Casimir inequalities for a spin-(½, 1, ½) Heisenberg strip with three sites, five squares and one pendant spin per cell

Each cell n ∈ ℤ has spins aₙ, bₙ and cₙ of lengths ½, 1 and ½ (ħ = 1), and

H = Σₙ [3 (aₙ·bₙ + aₙ·cₙ + cₙ·aₙ₊₂ + cₙ·cₙ₊₁) + 2 aₙ·aₙ₊₁].

Bound the ground-state energy per cell, e, in exact rationals by adding angular momenta.

Bounds and percentage ranges are rounded outwards (lower ends down, upper ends up), but a fraction's decimal after ≈ is rounded to the nearest. The gap and percentages come from the printed bounds.

Averaged over n, let x = ⟨aₙ·bₙ⟩, y = ⟨aₙ·cₙ + cₙ·aₙ₊₂⟩/2, z = ⟨aₙ·aₙ₊₁⟩ and u = ⟨cₙ·cₙ₊₁⟩, so that e = 3x + 6y + 2z + 3u. A block here is two groups of spins, with one coupling inside each and one between them. The pairs in a group of total length A add up to [A(A + 1) − Σs(s + 1)]/2, and groups of lengths A ≥ B have a scalar product in [−B(A + 1), AB]. A block's lowest level, averaged over its images under the lattice's symmetries, is a linear inequality on the means, and a linear program combines these.

Single bonds give x ≥ −1, y ≥ −3/4, z ≥ −3/4 and u ≥ −3/4, so e ≥ −3 − 9/2 − 3/2 − 9/4 = −45/4 = −11.25.

Blocks of three spins:
- a₁·(b₁ + c₁) ≥ −½×(3/2 + 1), so x + y ≥ −5/4 (the last optimum had −7/4).
- a₁·(b₁ + a₂) ≥ −½×(3/2 + 1), so x + z ≥ −5/4 (was −7/4).
- c₁·(a₁ + a₃) ≥ −½×(1 + 1), so y ≥ −1/2 (was −3/4).
- c₂·(c₁ + c₃) ≥ −½×(1 + 1), so u ≥ −1/2 (was −3/4).
Then e = (x + y) + 2(x + z) + 5y + 3u ≥ −5/4 − 5/2 − 5/2 − 3/2 = −31/4 = −7.75. An optimal point is x = −3/4, y = −1/2, z = −1/2, u = −1/2.

Blocks of four spins:
- a₃·(c₁ + b₃ + c₃) ≥ −½×(2 + 1), so x + 2y ≥ −3/2 (was −7/4).
- a₂·(a₁ + b₂ + a₃) ≥ −½×(2 + 1), so x + 2z ≥ −3/2 (was −7/4).
- a₂·(a₁ + c₂ + a₃) ≥ −½×(3/2 + 1), so y + 2z ≥ −5/4 (was −3/2).
- c₂·(c₁ + a₂ + c₃) ≥ −½×(3/2 + 1), so y + 2u ≥ −5/4 (was −3/2).
Then e = (13/6)(x + 2y) + (5/6)(x + 2z) + (1/6)(y + 2z) + (3/2)(y + 2u) ≥ −13/4 − 5/4 − 5/24 − 15/8 = −79/12 ≈ −6.5833. An optimal point is x = −2/3, y = −5/12, z = −5/12, u = −5/12.

Blocks of five spins:
- a₃·(c₁ + a₂ + b₃ + c₃) ≥ −½×(5/2 + 1), so x + 2y + z ≥ −7/4 (was −23/12).
Then e = (7/4)(x + 2y) + (1/2)(x + 2y + z) + (3/4)(x + 2z) + (3/2)(y + 2u) ≥ −21/8 − 7/8 − 9/8 − 15/8 = −13/2 = −6.5. An optimal point is x = −1, y = −1/4, z = −1/4, u = −1/2. Such blocks of six gain nothing in x, y, z and u alone.

All two-group blocks of up to six among nine consecutive spins (ordered a₁, b₁, c₁, a₂, …), with 18 unknowns, stay at −13/2.

From above, take products of blocks in which two groups at full length are coupled to their least total spin. The projection theorem gives the moments, and a bond between blocks has their product. Periods of 1, 2 and 3 cells were searched.
- Single spins, repeated every two cells: point a₁, b₂, c₂ up and b₁, c₁, a₂ down. Then x = −1/2, y = −1/4, z = −1/4 and u = −1/4, so e ≤ −17/4 = −4.25.
- Pairs, repeated every two cells: couple b₁ with a₁ to total spin ½, pointing up, so that ⟨a₁·b₁⟩ = −1, ⟨bᶻ₁⟩ = 2/3 and ⟨aᶻ₁⟩ = −1/6; likewise b₂ with a₂, pointing down; point c₁ up and c₂ down. Then x = −1, y = −1/12, z = −1/36 and u = −1/4, so e ≤ −155/36 ≈ −4.3056.
- Up to five spins, repeated every two cells: couple b₁ + c₁ (spin 3/2) with a₁ to total spin 1, pointing up, so that ⟨a₁·b₁⟩ = −5/6, ⟨a₁·c₁⟩ = −5/12, ⟨bᶻ₁⟩ = 5/6, ⟨cᶻ₁⟩ = 5/12 and ⟨aᶻ₁⟩ = −1/4; likewise b₂ + c₂ with a₂, pointing down. Then x = −5/6, y = (−2×5/12 − 2×5/48)/4 = −25/96, z = −1/16 and u = −25/144, so e ≤ −113/24 ≈ −4.7083.

Numerically, locally translation-invariant density matrices on 9 spins certify e ≥ −5.842 (0.7 s for the best cluster tried), and a matrix-product state of bond dimension 32 certifies e ≤ −5.670 (2 s). The gap between the rational bounds −13/2 and −113/24 is 1.79, about 32% of |e| ≈ 5.670. By the numerical bounds, the rational lower bound's own error is 36 to 47% of that gap.

The matrix-product state has x = −0.809, y = −0.287, z = −0.216 and u = −0.363 (uncertified). Its excess over −13/2 is the sum of each inequality's slack times its multiplier:

inequality | slack | multiplier | product
x + 2y ≥ −3/2 | 0.117 | 7/4 | 0.205
x + 2y + z ≥ −7/4 | 0.151 | 1/2 | 0.076
x + 2z ≥ −3/2 | 0.259 | 3/4 | 0.194
y + 2u ≥ −5/4 | 0.237 | 3/2 | 0.356

These products, from the rounded means, add up to 0.831.

With coupling J on the x, y and u bonds, e = Jx + 2Jy + 2z + Ju. Other blocks then matter too:
- a₂·(a₁ + a₃) ≥ −½×(1 + 1), so z ≥ −1/2.
- a₃·(c₁ + a₂ + c₃ + a₄) ≥ −½×(2 + 1), so y + z ≥ −3/4.
- c₂·(c₁ + a₂ + c₃ + a₄) ≥ −½×(2 + 1), so y + u ≥ −3/4.
- a₂·(a₁ + b₂ + c₂ + a₃) ≥ −½×(5/2 + 1), so x + y + 2z ≥ −7/4.

J | optimal x, y, z, u | e ≥
0 to 1 | −1/2, −1/4, −1/2, −1/2 | −1 − (3/2)J
1 to 8 | −1, −1/4, −1/4, −1/2 | −1/2 − 2J